A ground-state mean from energy bounds: an Ising–XXZ model on a square with a triangular roof

Each site has a spin ½ with Pauli matrices X, Y, Z, and a string is a product of these. Enclose ⟨O⟩ in any ground state, for
  (a) H = 2Z₁Z₂ + 4Z₁Z₄ + Z₁Z₅ + 4Z₂Z₃ + Z₂Z₅ + Z₃Z₄ + 2X₂X₃ + 2Y₂Y₃ + 2X₁X₄ + 2Y₁Y₄
    O = −Z₁Z₂ − Z₁Z₄ − Z₁Z₅ − Z₂Z₃ − Z₂Z₅ − Z₃Z₄
  (b) H = Z₁Z₂ + Z₁Z₄ + Z₁Z₅ + Z₂Z₃ + Z₂Z₅ + Z₃Z₄ + 2X₁X₂ + 2Y₁Y₂ + 2X₃X₄ + 2Y₃Y₄
    O = −Z₁Z₂ − Z₁Z₄ − Z₁Z₅ − Z₂Z₃ − Z₂Z₅ − Z₃Z₄

Bounds are rounded outwards (lower ones down, upper ones up). Percentages come from the rounded numbers as printed.

(a) For an upper bound, start from the uniform mixture with X₂X₃ = Z₂Z₃ = X₁X₄ = Z₁Z₄ = −1. With c = cos θ and s = sin θ, U = exp(iθG/2) has U†PU = cP + i·sPG if P anticommutes with G. Apply U for
  G = X₂Y₃Z₄, c₁ = 12/13, s₁ = 5/13
Only products of the fixed strings have nonzero means in the starting state, so ⟨Z₁Z₂⟩ = ⟨Z₃Z₄⟩ = −s₁ = −5/13, ⟨Z₁Z₄⟩ = ⟨Z₂Z₃⟩ = −1, ⟨Z₁Z₅⟩ = ⟨Z₂Z₅⟩ = 0, ⟨X₂X₃⟩ = ⟨Y₂Y₃⟩ = ⟨X₁X₄⟩ = ⟨Y₁Y₄⟩ = −c₁ = −12/13. This gives ⟨H⟩ = 2·(−5/13) + 4·(−1) + 4·(−1) − 5/13 + 2·(−12/13) + 2·(−12/13) + 2·(−12/13) + 2·(−12/13) = −215/13 ≤ −16.5384.

If K = H + λO has ⟨K⟩ ≥ L in every state, then in a ground state λ⟨O⟩ is at least L minus the trial energy.

For λ = 1, K = Z₁Z₂ + 3Z₁Z₄ + 3Z₂Z₃ + 2X₂X₃ + 2Y₂Y₃ + 2X₁X₄ + 2Y₁Y₄. On any set of mutually anticommuting strings P, Σ⟨P⟩² ≤ 1, because the operator Σ⟨P⟩P has the mean Σ⟨P⟩² and squares to that same number. These inequalities can be added with weights. The weighted sets
  2 × {Z₁Z₂, X₂X₃}
  3 × {Z₂Z₃}
  2 × {Z₁Z₂, Y₂Y₃}
  2 × {Z₁Z₂, X₁X₄}
  3 × {Z₁Z₄}
  2 × {Z₁Z₂, Y₁Y₄}
add up to 8⟨Z₁Z₂⟩² + 3⟨Z₁Z₄⟩² + 3⟨Z₂Z₃⟩² + 2⟨X₂X₃⟩² + 2⟨Y₂Y₃⟩² + 2⟨X₁X₄⟩² + 2⟨Y₁Y₄⟩² ≤ 14. By Cauchy–Schwarz, with each squared coupling divided by its coefficient in that sum,
  ⟨K⟩² ≤ 14·(1/8 + 9/3 + 9/3 + 4/2 + 4/2 + 4/2 + 4/2) = 791/4,
so ⟨O⟩ ≥ (−√(791/4) + 16.5384) ≥ 2.476.

For λ = −2, K = 4Z₁Z₂ + 6Z₁Z₄ + 3Z₁Z₅ + 6Z₂Z₃ + 3Z₂Z₅ + 3Z₃Z₄ + 2X₂X₃ + 2Y₂Y₃ + 2X₁X₄ + 2Y₁Y₄. The weighted sets
  4 × {Z₁Z₂, X₂X₃}
  7 × {Z₂Z₃}
  1 × {Z₁Z₂, X₁X₄}
  7 × {Z₁Z₄}
  4 × {Z₃Z₄, X₁X₄}
  4 × {Z₁Z₅, Y₁Y₄}
  4 × {Z₂Z₅, Y₂Y₃}
add up to 5⟨Z₁Z₂⟩² + 7⟨Z₁Z₄⟩² + 4⟨Z₁Z₅⟩² + 7⟨Z₂Z₃⟩² + 4⟨Z₂Z₅⟩² + 4⟨Z₃Z₄⟩² + 4⟨X₂X₃⟩² + 4⟨Y₂Y₃⟩² + 5⟨X₁X₄⟩² + 4⟨Y₁Y₄⟩² ≤ 31. By Cauchy–Schwarz,
  ⟨K⟩² ≤ 31·(16/5 + 36/7 + 9/4 + 36/7 + 9/4 + 9/4 + 4/4 + 4/4 + 4/5 + 4/4) = 20863/28,
so ⟨O⟩ ≤ (√(20863/28) − 16.5384)/2 ≤ 5.380.

Hence 2.476 ≤ ⟨O⟩ ≤ 5.380, which is 24% of [−6, 6]. Numerically (uncertified) ⟨O⟩ ≈ 2.867.

(b) For an upper bound, start from the uniform mixture with X₁X₂ = Y₁Y₂ = X₃X₄ = Y₃Y₄ = −1. Apply U for
  G = Z₁Y₃X₄, c₁ = 24/25, s₁ = −7/25
Then ⟨Z₁Z₂⟩ = ⟨Z₃Z₄⟩ = −1, ⟨Z₁Z₄⟩ = ⟨Z₂Z₃⟩ = s₁ = −7/25, ⟨Z₁Z₅⟩ = ⟨Z₂Z₅⟩ = 0, ⟨X₁X₂⟩ = ⟨Y₁Y₂⟩ = ⟨X₃X₄⟩ = ⟨Y₃Y₄⟩ = −c₁ = −24/25. This gives ⟨H⟩ = −1 − 7/25 − 7/25 − 1 + 2·(−24/25) + 2·(−24/25) + 2·(−24/25) + 2·(−24/25) = −10.24.

For λ = 1, K = 2X₁X₂ + 2Y₁Y₂ + 2X₃X₄ + 2Y₃Y₄. The weighted sets
  1 × {X₁X₂}
  1 × {Y₁Y₂}
  1 × {X₃X₄}
  1 × {Y₃Y₄}
add up to ⟨X₁X₂⟩² + ⟨Y₁Y₂⟩² + ⟨X₃X₄⟩² + ⟨Y₃Y₄⟩² ≤ 4. By Cauchy–Schwarz,
  ⟨K⟩² ≤ 4·(4 + 4 + 4 + 4) = 64,
so ⟨O⟩ ≥ (−√64 + 10.24) ≥ 2.240.

For λ = −3/2, K = (5/2)Z₁Z₂ + (5/2)Z₁Z₄ + (5/2)Z₁Z₅ + (5/2)Z₂Z₃ + (5/2)Z₂Z₅ + (5/2)Z₃Z₄ + 2X₁X₂ + 2Y₁Y₂ + 2X₃X₄ + 2Y₃Y₄. The weighted sets
  3 × {Z₁Z₂}
  4 × {Z₂Z₃, X₃X₄}
  3 × {Z₃Z₄}
  4 × {Z₁Z₄, Y₃Y₄}
  4 × {Z₁Z₅, Y₁Y₂}
  4 × {Z₂Z₅, X₁X₂}
add up to 3⟨Z₁Z₂⟩² + 4⟨Z₁Z₄⟩² + 4⟨Z₁Z₅⟩² + 4⟨Z₂Z₃⟩² + 4⟨Z₂Z₅⟩² + 3⟨Z₃Z₄⟩² + 4⟨X₁X₂⟩² + 4⟨Y₁Y₂⟩² + 4⟨X₃X₄⟩² + 4⟨Y₃Y₄⟩² ≤ 22. By Cauchy–Schwarz,
  ⟨K⟩² ≤ 22·((25/4)/3 + (25/4)/4 + (25/4)/4 + (25/4)/4 + (25/4)/4 + (25/4)/3 + 4/4 + 4/4 + 4/4 + 4/4) = 1903/6,
so ⟨O⟩ ≤ (√(1903/6) − 10.24)/(3/2) ≤ 5.047.

Hence 2.240 ≤ ⟨O⟩ ≤ 5.047, which is 23% of [−6, 6]. Numerically ⟨O⟩ ≈ 2.485.